Exactly solvable pieces for the spin-1/2 Heisenberg model on a planar tiling (3³.6; 3.6³), J = (1, 1, 1/3)

Spins 1/2 sit on an infinite planar tiling with the polygons (3³.6; 3.6³) around its vertices. Its 2D cell has twelve sites (A1 to A6, B1 to B6), and A3(−1,0) is A3 shifted by (−1,0) cells. Each cell's 24 bonds form three symmetry classes:
class 1, J₁ = 1: A1–B1, A1–B2, A2–B2, A2–B6, A3–B3, A3–B4, A4–B1, A4–B6, A5–B4, A5–B5, A6–B3, A6–B5 (making hexagons)
class 2, J₂ = 1: A1–A3(−1,0), A1–A5(−1,1), A2–A3, A2–A6(−1,1), A4–A5, A4–A6(−1,0) (making hexagons)
class 3, J₃ = 1/3: B1–B2, B1–B6, B2–B6, B3–B4, B3–B5, B4–B5 (making triangles)
H = Σ J Sᵢ·Sⱼ counts each bond once, with ħ = 1. Bound the ground-state energy per site, e.

Decimal bounds are rounded outwards (lower ones down, upper ones up). Gaps and percentages come from the printed numbers.

Let cₖ be the mean of ⟨S·S⟩ over class k. The classes have 1, 1/2 and 1/2 bonds per site, so e = c₁ + (1/2)c₂ + (1/6)c₃. An operator inequality on a small piece, averaged over its symmetry copies, constrains c₁, c₂ and c₃ in any state. Minimizing e under such constraints gives a lower bound. A piece's sites are numbered as listed, and a sum of spins shares its letter with its quantum number.

Single bonds allow −3/4 ≤ c₁, c₂, c₃ ≤ 1/4, so e ≥ −5/4, with the optimum c = (−3/4, −3/4, −3/4).

Stars.
(a) On the three-arm star {A1, B1, B2, A3(−1,0)}, K = S₂+S₃+S₄ and T = S₁+K give S₁·K = (1/2)T(T+1) − (1/2)K(K+1) − 3/8, with minimum −5/4 at (K, T) = (3/2, 1) (next −3/4 at (1/2, 0), then 1/4 at (1/2, 1)). Its bonds 1–2, 1–3 (class 1) and 1–4 (class 2) give 2c₁ + c₂ ≥ −5/4, which the last optimum's −9/4 violates.
(b) The three-arm star {B1, A1, A4, B2} has the levels of (a). Its bonds 1–2, 1–3 (class 1) and 1–4 (class 3) give 2c₁ + c₃ ≥ −5/4, which the last optimum's −9/4 violates.
(c) On the four-arm star {A1, B1, B2, A3(−1,0), A5(−1,1)}, K = S₂+S₃+S₄+S₅ and T = S₁+K give S₁·K = (1/2)T(T+1) − (1/2)K(K+1) − 3/8, with minimum −3/2 at (K, T) = (2, 3/2) (next −1 at (1, 1/2), then 0 at (0, 1/2)). Its bonds 1–2, 1–3 (class 1) and 1–4, 1–5 (class 2) give 2c₁ + 2c₂ ≥ −3/2, which the last optimum's −3 violates.
By (a), (b) and (c), e = (1/6)(2c₁ + c₂) + (1/6)(2c₁ + c₃) + (1/6)(2c₁ + 2c₂) ≥ −5/24 − 5/24 − 1/4 = −2/3, now at c = (−1/2, −1/4, −1/4).

Simplices.
(d) On the triangle {A1, B1, B2}, T = S₁+S₂+S₃ gives S₁·S₂ + S₁·S₃ + S₂·S₃ = (1/2)T(T+1) − 9/8, with minimum −3/4 at T = 1/2 (next 3/4 at 3/2). Its bonds 1–2, 1–3 (class 1) and 2–3 (class 3) give 2c₁ + c₃ ≥ −3/4, which the last optimum's −5/4 violates.
By (a), (c) and (d), e = (1/6)(2c₁ + c₂) + (1/6)(2c₁ + 2c₂) + (1/6)(2c₁ + c₃) ≥ −5/24 − 1/4 − 1/8 = −7/12, now at c = (−1/2, −1/4, 1/4).

Complete multipartite pieces.
(e) On the square {A1, B6, B1, B2} (opposite corners first), K = S₁+S₂, L = S₃+S₄ and T = K+L give K·L = (1/2)T(T+1) − (1/2)L(L+1) − (1/2)K(K+1), with minimum −2 at (K, L, T) = (1, 1, 0) (next −1 at (1, 1, 1)). Its bonds 1–3, 1–4 (class 1) and 2–3, 2–4 (class 3) give 2c₁ + 2c₃ ≥ −2, which the last optimum's −1/2 satisfies.
They gain nothing, as c = (−1/2, −1/4, 1/4) still satisfies the one inequality kept for these pieces.

Pieces with weighted inner bonds gain nothing, as c = (−1/2, −1/4, 1/4) still satisfies all 21 inequalities kept for these pieces, which aren't listed here.

Trial states give upper bounds.
Put A3, A5, A6, B1, B2 and B6 down and A1, A2, A4, B3, B4 and B5 up in every cell. Then 12 of 12, 6 of 6 and 0 of 6 bonds are antiparallel, so c = (−1/4, −1/4, 1/4) and e ≤ −1/3 < −0.3333.
On each antiparallel bond, with i up and j down, now apply exp(−2iθ SˣᵢSʸⱼ), and write s = sin θ, u = cos θ. These gates commute, and a partner of spin S shortens a site's mean spin by u^(2S). Summing 2S over a site's partners gives m = 4 (A1, A2, A3, A4, A5, A6) and 2 (B1, B2, B3, B4, B5, B6). With g = uᵐ⁻¹, a gated bond's ⟨S·S⟩ is multiplied by gᵢgⱼ + s(gᵢ + gⱼ), and any other's by u^(2S) for each partner that its ends don't share:
  c₁ = −(1/4)u⁴ − (1/4)su − (1/4)su³
  c₂ = −(1/4)u⁶ − (1/2)su³
  c₃ = (1/4)u²
At s = 0.33, c ≈ (−0.3458, −0.3157, 0.2228) and e ≤ −0.4665.
Or isolate the bonds {A1, B1}, {A2, B2}, {A3, B3}, {A4, B6}, {A5, B4} and {A6, B5}, repeated in every cell. Rotation-averaged ground states make all other bonds vanish. So e ≤ (−6 × 3/4)/12 = −3/8 = −0.375.

Each row keeps the pieces above it, except in the last column. Gaps run from the exact fractions above to the −0.4665 of the gated state, relative to its magnitude.
pieces added | inequalities kept for these pieces (the strongest for each left side) | e ≥ | gap | e ≥ from these and single bonds
single bonds | 6 | −1.2500 | 168% | −1.2500
stars | 9 | −0.6667 | 43% | −0.6667
simplices | 2 | −0.5834 | 25% | −0.8334
complete multipartite pieces | 1 | −0.5834 | 25% | −1.1667
pieces with weighted inner bonds | 21 | −0.5834 | 25% | −0.5834
The last column also rests on:
  4c₁ + 2c₂ + c₃ ≥ −9/4, from weights 2 (1–2, 1–3, 1–4) and 1 (3–4) on the tailed triangle {A1, A3(−1,0), B1, B2}
  for simplices, e = (1/2)c₂ + (1/3)(−c₃) + (1/2)(2c₁ + c₃) ≥ −3/8 − 1/12 − 3/8 = −5/6
  for complete multipartite pieces, e = (5/6)c₁ + (1/2)c₂ + (1/12)(2c₁ + 2c₃) ≥ −5/8 − 3/8 − 1/6 = −7/6
  for pieces with weighted inner bonds, e = (1/12)(−c₃) + (1/4)(4c₁ + 2c₂ + c₃) ≥ −1/48 − 9/16 = −7/12
Of the inequalities kept in all rows together, 27 aren't printed above, as no bound in the table needs them.

So −0.5834 ≤ e ≤ −0.4665. The gated state leaves slack 0.2427 in (a), 0.1770 in (c) and 0.2812 in (d). Multiplied by 1/6, 1/6 and 1/6, that is 35%, 25% and 40% of the gap of 0.1169. With e ≤ −0.4665, single bonds and the lettered inequalities force −0.500 ≤ c₁ ≤ 0.034; c₂ ≤ −0.016.

Varying J₃ alone also uses:
  3c₃ ≥ −3/4, from equal weights on the triangle {B1, B2, B6}
  4c₁ + 4c₂ + c₃ ≥ −11/4, from weights 2 (1–2, 1–3, 1–4, 1–5) and 1 (4–5) on the 5-site piece {A1, A3(−1,0), A5(−1,1), B1, B2}
The bound is then a broken line:
J₃ | optimal c | e ≥
0 to 3/4 | (−1/2, −1/4, 1/4) | −5/8 + (1/8)J₃
3/4 to 2 | (−1/4, −3/8, −1/4) | −7/16 − (1/8)J₃